12 repelling beads joined by 11 springs into a tree

Classical beads a to l move in three dimensions. Each of the springs ab, bc, bk, bl, cd, cf, cg, ch, ci, cj, de has the energy r²/2, and each of the 66 pairs of beads adds 1/r, r being their distance. Springs can cross. Enclose the lowest energy E₀.

Bounds are rounded outwards (lower ones down, upper ones up), the best c down, and energies in other dimensions up. Unless stated otherwise, gaps come from the printed bounds.

For any w > 0, 1/r ≥ m(w) − wr²/2 with m = (3/2)w^(1/3), and equality at w = 1/r³. Giving each pair a weight w leaves Σ m(w) plus a quadratic form in the positions, with the matrix Ω = L − L(w), where L is the springs' graph Laplacian and L(w) that of the weights. So Ω ⪰ 0 proves E₀ ≥ Σ m(w).

Equal weights. The degrees are 1, 4, 7, 2, 1, 1, 1, 1, 1, 1, 1, 1, and det(λ − L) = λ(λ − 1)⁶(λ⁵ − 16λ⁴ + 81λ³ − 148λ² + 79λ − 12). Its lowest nonzero root, 0.2667, must cover the eigenvalue 12w of L(w), so w = 0.02222 (rounded down) and E₀ ≥ 27.83.

Paths. There are 11, 28, 24, 3 pairs at graph distances D = 1, 2, 3, 4. Try w = c/D³. By Cauchy–Schwarz a pair's r² is at most D times the sum of r² along a shortest path, so it loads each spring there by c/D², shared equally among such paths. The loads, divided by c, are
bc: 1 + 9/4 + 19/9 + 3/16 = 5.5486
cd: 1 + 7/4 + 9/9 + 3/16 = 3.9375
cf cg ch ci cj: 1 + 6/4 + 4/9 = 2.9444
ab bk bl: 1 + 3/4 + 6/9 + 1/16 = 2.4792
de: 1 + 1/4 + 6/9 + 3/16 = 2.1042
Loads up to 1 keep Ω ⪰ 0, so c ≈ 0.1802. The unrounded c gives m ≈ 0.8473, 0.4236, 0.2824, 0.2118 and E₀ ≥ 28.59. Testing Ω directly allows c = 0.3008, for 33.92.

Free weights. E is convex in the Gram matrix of the beads, so its minimum in 11 dimensions is easy to find, and its unrounded distances give the best w, here rounded down.
pairs | D | r | w | m | r in 3D
ab bk bl | 1 | 1.347 | 0.408 | 1.1125 | 1.35
bc | 1 | 2.239 | 0.089 | 0.6697 | 2.29
cd | 1 | 1.795 | 0.172 | 0.8342 | 1.84
cf cg ch ci cj | 1 | 1.454 | 0.325 | 1.0313 | 1.45
de | 1 | 1.251 | 0.511 | 1.1992 | 1.26
ac ck cl | 2 | 3.226 | 0.0297 | 0.4645 | 3.29
ak al kl | 2 | 1.879 | 0.15 | 0.7970 | 1.85
bd | 2 | 3.521 | 0.0229 | 0.4260 | 4.13
bf bg bh bi bj | 2 | 2.921 | 0.0401 | 0.5134 | 2.80–2.81
ce | 2 | 3.045 | 0.0354 | 0.4925 | 3.10
df dg dh di dj | 2 | 2.414 | 0.071 | 0.6211 | 2.25–2.26
fg fh fi fj gh gi gj hi hj ij | 2 | 2.176 | 0.097 | 0.6892 | 1.70–2.75
ad dk dl | 3 | 4.392 | 0.0118 | 0.3415 | 5.07
af ag ah ai aj fk fl gk gl hk hl ik il jk jl | 3 | 3.798 | 0.0182 | 0.3946 | 3.27–4.08
be | 3 | 4.640 | 0.01 | 0.3232 | 5.39
ef eg eh ei ej | 3 | 3.489 | 0.0235 | 0.4296 | 3.31–3.33
ae ek el | 4 | 5.434 | 0.00623 | 0.2760 | 6.30
Ω has the diagonal 0.153, 2.454, 4.99, 0.904, 0.307, 0.098, 0.098, 0.098, 0.098, 0.098, 0.153, 0.153, and exact elimination finds only the positive pivots 0.153, 0.167, 1.19, 0.661, 0.0007, 0.0007, 0.0007, 0.0006, 0.0006, 0.0005, 0.002. So E₀ ≥ 38.70. Weights of 14 digits (0.01 s) give 38.72, and with the best of 150 descents in 3D,
38.72 ≤ E₀ ≤ 39.27.

Relative to the upper bound, the gap is 29% with equal weights, 27% with paths, 14% with the best c and 1.4% with free weights. The relaxed optimum spans 8 dimensions (numerically), with Σx² = 34.0, 7.46, 2.37, 2.37, 2.37, 2.37, 1.77, 1.77 along its principal axes. The trial has Σx² = 44.3, 6.93, 6.93. Of the gap, from unrounded values, 0.1% is the quadratic form Ω, and the tangents lose 99.9%, led by the rows of fg (75.2%), af (8.4%) and ad (4.2%). The best energies found in 1D (48.97) and in 2D (40.72) obey the same bound.